The mixture A₆B₂ in a one-dimensional trap, with contact forces

Six bosons A of mass 1 and two bosons B of mass 4 move in ℝ, each with p²/2m + ½mx² (ħ = ω = 1). A pair at distance r has V = −0.1δ(r) for AA, V = 0.2δ(r) for AB and V = 0 for BB. E is the ground-state energy.

Bounds, including those on the pairs' levels, are rounded outwards (lower ones down, upper ones up). The gap and percentages come from the printed numbers.

The total mass is 6 + 8 = 14. Post's identity makes H − 1/2 a sum of pair terms ½wp² + ½kr² + V, with k = mm′/14 and w = (m + m′)²/(14mm′). For gδ(r) the lowest level is η√(wk), where 2Γ(¾ − η/2)/Γ(¼ − η/2) = −γ and γ = g/(w³k)^¼.
pair | number | k | w | √(wk) | γ | η | level ≥
AA | 15 | 1/14 | 2/7 | 0.1429 | −0.4950 | 0.1597 | 0.0228
AB | 12 | 2/7 | 25/56 | 0.3571 | 0.5009 | 0.7339 | 0.2620
BB | 1 | 8/7 | 2/7 | 0.5714 | 0 | 0.5000 | 0.2857
So E ≥ 0.5 + 15 × 0.0228 + 12 × 0.2620 + 0.2857 = 4.2717.

The internal kinetic energy of A₆ and B₂ can be reshared, since any normalized mix of pᵢ − P/N, pⱼ − P′/N′ and two species' relative momentum is conjugate to r, with P and P′ their total momenta. A share s from N bosons of total mass M gives like pairs w = 4s/M, and n unlike pairs √w = Σ√(s(N − 1)²/Mn) + √((M + M′)²/14MM′n). A gives 0.63 (was 3/7) to AA and 0.37 (was 4/7) to AB; B gives 0.38 (was 3/7) to AB and 0.62 (was 4/7) to BB (20 ms to optimize).
pair | w, rounded down | √(wk) | γ | η | level ≥
AA | 0.63 × 2/3 ≥ 0.42000 | 0.1732 | −0.3708 | 0.2576 | 0.0446
AB | [√(0.37 × 25/72) + √(0.38 × 1/96) + √(7/288)]² ≥ 0.33321 | 0.30855 | 0.62375 | 0.77865 | 0.2402
BB | 0.62 × 1/2 ≥ 0.31000 | 0.5952 | 0 | 0.5000 | 0.2976
Now E ≥ 0.5 + 15 × 0.0446 + 12 × 0.2402 + 0.2976 = 4.3490.

From above take exp(−½Σar²), with a = 0.094 for AA, 0.21 for AB and 1.2 for BB. A pair has ⟨r²⟩ = (1/2)R and ⟨δ⟩ = 1/√(πR), where R is its resistance in a network of conductances a. Modes within A have stiffness 6 × 0.094 + 2 × 0.21 = 0.984 and within B have stiffness 6 × 0.21 + 2 × 1.2 = 3.66. Energies are rounded up.
pair | R | (1/4)a(1/m + 1/m′) | (1/4)kR | ⟨V⟩ | all such pairs
AA | 2/0.984 ≈ 2.0325 | 0.04700 | 0.03630 | −0.03957 | 0.65595
AB | (5/6)/0.984 + (1/2)/3.66 + 1/2.520 ≈ 1.3803 | 0.06563 | 0.09860 | 0.09605 | 3.12336
BB | 2/3.66 ≈ 0.54645 | 0.15000 | 0.15613 | 0 | 0.30613
With the centre of mass, E ≤ 4.5855.

So 4.3490 ≤ E ≤ 4.5855. The gap 0.2365 is 14% of the trial state's Σ|⟨V⟩| = 1.75, and resharing closed 25% of Post's. Gaussians of the unrounded widths overshoot the reshared levels by totals of 0.0568 for AA, 0.1776 for AB and 0.0004 for BB, leaving 0.0017 for the trial state's extra kinetic energy and rounding. Repulsion wins, as E is above the free 4.

Changing only AB gives:
V for AB | A's share to AB | Post | reshared | upper
−0.2δ(r) | 0.57 | 1.791 | 1.804 | 2.051
0.1δ(r) | 0.37 | 3.819 | 3.895 | 3.999
0.4δ(r) | 0.43 | 4.955 | 5.001 | 5.682